The best shape of cluster for the two-orbital Kanamori model on the honeycomb lattice with second-neighbour bonds at n = 3/2

Spin-½ electrons move on an infinite two-dimensional lattice with sites A and B in each cell. Each site i also has a second orbital, labelled i′. Each cell's bonds, with the far end's cell offset in brackets, are of two types:
  α (first neighbours): A–B, B–A(1,0), B–A(0,1), with t = 1, t′ = 0.5
  β (second neighbours): A–A(1,0), B–B(1,0), A–A(0,1), B–B(0,1), A–A(1,−1), B–B(1,−1), with t = −0.2, t′ = −0.1
Each site has nine bonds.

  H = Σ_bonds [−t T_ij − t′ T_i′j′] + Σ_sites [U d_i + U₂ d_i′ + U′ n_i n_i′ − J_H(2 S_i·S_i′ + (1/2) n_i n_i′ − P_ii′)],

with T_ij = Σ_σ (c†_iσ c_jσ + h.c.), n_i = n_i↑ + n_i↓, d_i = n_i↑ n_i↓, S_i the spin at i and P_ij = c†_i↑ c†_i↓ c_j↓ c_j↑ + h.c. Here U = 2, U₂ = 2, U′ = 1.6 and J_H = 0.2. There are n = 3/2 electrons per site, or 3 per cell, and e is the ground-state energy per site.

Which of these clusters of four sites gives the highest lower bound on e? Sites are named by position, so B10 is site B of cell (1,0).
  (a) A02 A11 B11 A20
  (b) A01 B01 A10 A11
  (c) A01 B01 B10 A11
  (d) A00 B00 A01 A10

Bounds are rounded outwards (lower ones down, upper ones up). Gaps come from the printed numbers.

Averaging a ground state over the lattice's symmetries keeps its energy and gives equivalent terms equal means. All sites are equivalent. So if a cluster operator h has the same total coefficient, for each type of term, as one cell of H − μ Σ (n_i + n_i′), then 2e − 3μ = ⟨h⟩, which is at least the lowest level λ of h over all sectors of particle number and Sᶻ. Each bound has its own best μ, and a cluster's means refer to a mixture of the lowest states of h with the right density. A cell has three α bonds and six β bonds, so with the sites numbered as listed, equal weights are:
cluster | bonds | shape | weight of a bond (α, β) | of a site
(a) | α 23, β 12 24 | star | 3, 3 | 1/2
(b) | α 12 24, β 13 14 34 | two triangles | 3/2, 2 | 1/2
(c) | α 12 24 34, β 14 23 | two triangles | 1, 3 | 1/2
(d) | α 12 23 24, β 13 14 34 | complete graph | 1, 2 | 1/2

Upper bounds come from trial states. Uncorrelated sites, filled at random so as to minimize just the on-site terms, have energy 0.7. A Hartree–Fock state (local spins up to 0.25 per orbital, a net spin of 0.25 per site) gives e ≤ −0.7181. Separate strips holding 4/9 of the bonds, in matrix-product states of bond dimension 50, give e ≤ −0.4824. A gap is the distance from a lower bound to −0.7181, relative to the energy 0.7 + 0.7181 = 1.4181 gained over the uncorrelated sites.

Each bound is at its best μ. N lists the particle numbers in one optimal mixture, with uncertified probabilities.
cluster | equal weights | optimized weights | gap | N | seconds
(a) | −3.4898 | −2.9845 | 160% | 6 | 12
(b) | −2.0412 | −1.5870 | 61% | 5 (0.13), 6 (0.74), 7 (0.13) | 17
(c) | −1.7118 | −1.5031 | 55% | 6 | 10
(d) | −1.2558 | −1.0812 | 26% | 5 (0.145), 6 (0.710), 7 (0.145) | 19

Cluster (d) is best either way. Here a cluster with more bonds always gives the better optimized bound. Reweighting helps (a) most, by 0.5053.

The weights of (a), at μ = 0.46, round to
  h = −3 T_23 − 1.5 T_2′3′ + 1.2(T_12 + T_24)/2 + 0.6(T_1′2′ + T_2′4′)/2 + 0.01(P_11′ + P_44′)/2 + 0.22 P_22′ + 0.17 P_33′ − 0.46 S_2·S_2′ − 0.34 S_3·S_3′ + 0.06(d_1 + d_4)/2 + 2.34 d_2 + 1.6 d_3 + 0.13(d_1′ + d_4′)/2 + 2.46 d_2′ + 1.41 d_3′ + 1.78 n_2 n_2′ + 1.22 n_3 n_3′ − 0.03(n_1 + n_4)/2 − 0.59 n_2 − 0.3 n_3 − 0.03(n_1′ + n_4′)/2 − 0.58 n_2′ − 0.31 n_3′.
With 0, 1, 2, … electrons the lowest levels are about 0.00, −3.56, −6.26, −7.00, −7.334, −7.348, −7.351, −7.350, −7.319, −7.22, −7.10, −6.87, −6.38, −2.70, 1.96, 8.63, 16.32. The proved minimum gives e ≥ [−7.3510 + 0.46 × 3]/2 = −2.9855. A separate certificate, not shown, has less rounded coefficients, and its own minimum over all particle numbers gives −2.9845.

The weights of (c), at μ = 0.65, round to
  h = −1.5(T_12 + T_34)/2 − 1.5 T_24 − 0.74(T_1′2′ + T_3′4′)/2 − 0.76 T_2′4′ + 1.2(T_14 + T_23)/2 + 0.6(T_1′4′ + T_2′3′)/2 + 0.16(P_11′ + P_33′)/2 + 0.24(P_22′ + P_44′)/2 − 0.28(S_1·S_1′ + S_3·S_3′)/2 − 0.52(S_2·S_2′ + S_4·S_4′)/2 + 0.53(d_1 + d_3)/2 + 3.47(d_2 + d_4)/2 + 1.07(d_1′ + d_3′)/2 + 2.93(d_2′ + d_4′)/2 + 0.4(n_1 n_1′ + n_3 n_3′)/2 + 2.6(n_2 n_2′ + n_4 n_4′)/2 − 0.48(n_1 + n_3)/2 − 0.82(n_2 + n_4)/2 − 0.11(n_1′ + n_3′)/2 − 1.19(n_2′ + n_4′)/2.
The levels are about 0.00, −1.92, −3.16, −3.99, −4.74, −4.910, −4.956, −4.911, −4.74, −4.48, −3.92, −3.09, −2.19, 0.60, 3.93, 9.03, 14.80. The proved minimum gives e ≥ [−4.9562 + 0.65 × 3]/2 = −1.5031.

For (d), at μ = 0.78, h is the sum over rows of the coefficient times the average of the operators.
operators | equal share | mean at equal shares (uncertified) | optimized coefficient, rounded
d_i, total 4:
  d_1, d_3, d_4 | 3/4 | 0.11 | 0.11
  d_2 | 1/4 | 0.27 | 3.89
d_i′, total 4:
  d_1′, d_3′, d_4′ | 3/4 | 0.01 | 2.34
  d_2′ | 1/4 | 0.17 | 1.66
n_i n_i′, total 3:
  n_1 n_1′, n_3 n_3′, n_4 n_4′ | 3/4 | 0.31 | 0.08
  n_2 n_2′ | 1/4 | 0.90 | 2.92
S_i·S_i′, total −0.8:
  S_1·S_1′, S_3·S_3′, S_4·S_4′ | 3/4 | 0.03 | 0
  S_2·S_2′ | 1/4 | 0.004 | −0.8
P_ii′, total 0.4:
  P_11′, P_33′, P_44′ | 3/4 | −0.01 | 0.23
  P_22′ | 1/4 | −0.01 | 0.17
n_i, total −1.56:
  n_1, n_3, n_4 | 3/4 | 0.97 | 1.11
  n_2 | 1/4 | 1.08 | −2.67
n_i′, total −1.56:
  n_1′, n_3′, n_4′ | 3/4 | 0.37 | 0.52
  n_2′ | 1/4 | 0.90 | −2.08
The terms that leave no choice add −3(T_12 + T_23 + T_24)/3 − 1.5(T_1′2′ + T_2′3′ + T_2′4′)/3 + 1.2(T_13 + T_14 + T_34)/3 + 0.6(T_1′3′ + T_1′4′ + T_3′4′)/3.
The levels are about 0.00, −3.34, −4.42, −4.462, −4.484, −4.502, −4.503, −4.503, −4.480, −4.457, −4.06, −3.38, −2.68, −0.59, 1.63, 6.22, 13.76. The proved minimum gives e ≥ [−4.5031 + 0.78 × 3]/2 ≥ −1.0816. A separate certificate with less rounded coefficients gives −1.0812. Equal weights let ⟨n_2 n_2′⟩ exceed ⟨n_1 n_1′⟩ by 0.59, and the optimum brings both to about 0.33.

The gap 0.3631 of (d) splits among the terms of H by the difference of their uncertified means:
term | coefficient per site | mean in the bound | in the best trial state | part of the gap
T_ij on α bonds | −1.5 | 1.0888 | 1.0496 | 0.059
T_i′j′ on α bonds | −0.75 | 0.5110 | 0.5248 | −0.010
T_ij on β bonds | 0.6 | −0.2907 | −0.0004 | 0.174
T_i′j′ on β bonds | 0.3 | 0.2446 | 0.0004 | −0.073
d_i | 2 | 0.2786 | 0.2502 | −0.057
d_i′ | 2 | 0.0015 | 0.0000 | −0.003
n_i n_i′ | 1.5 | 0.3262 | 0.4998 | 0.260
S_i·S_i′ | −0.4 | 0.0157 | 0.0001 | 0.006
P_ii′ | 0.2 | −0.0350 | 0.0000 | 0.007

Two shapes can share H, each adding its own λ. Pairing (d) with (c) gains nothing at this precision. No other pair was tried.

Result: −1.0812 ≤ e ≤ −0.7181, a gap of 26%. The lower bound comes from the separate certificate for cluster (d).

With U, U₂, U′ and J_H set to zero, the optimized bounds become (a) −4.2540, (b) −2.7114, (c) −2.6557 and (d) −2.2163, so the lead is unchanged.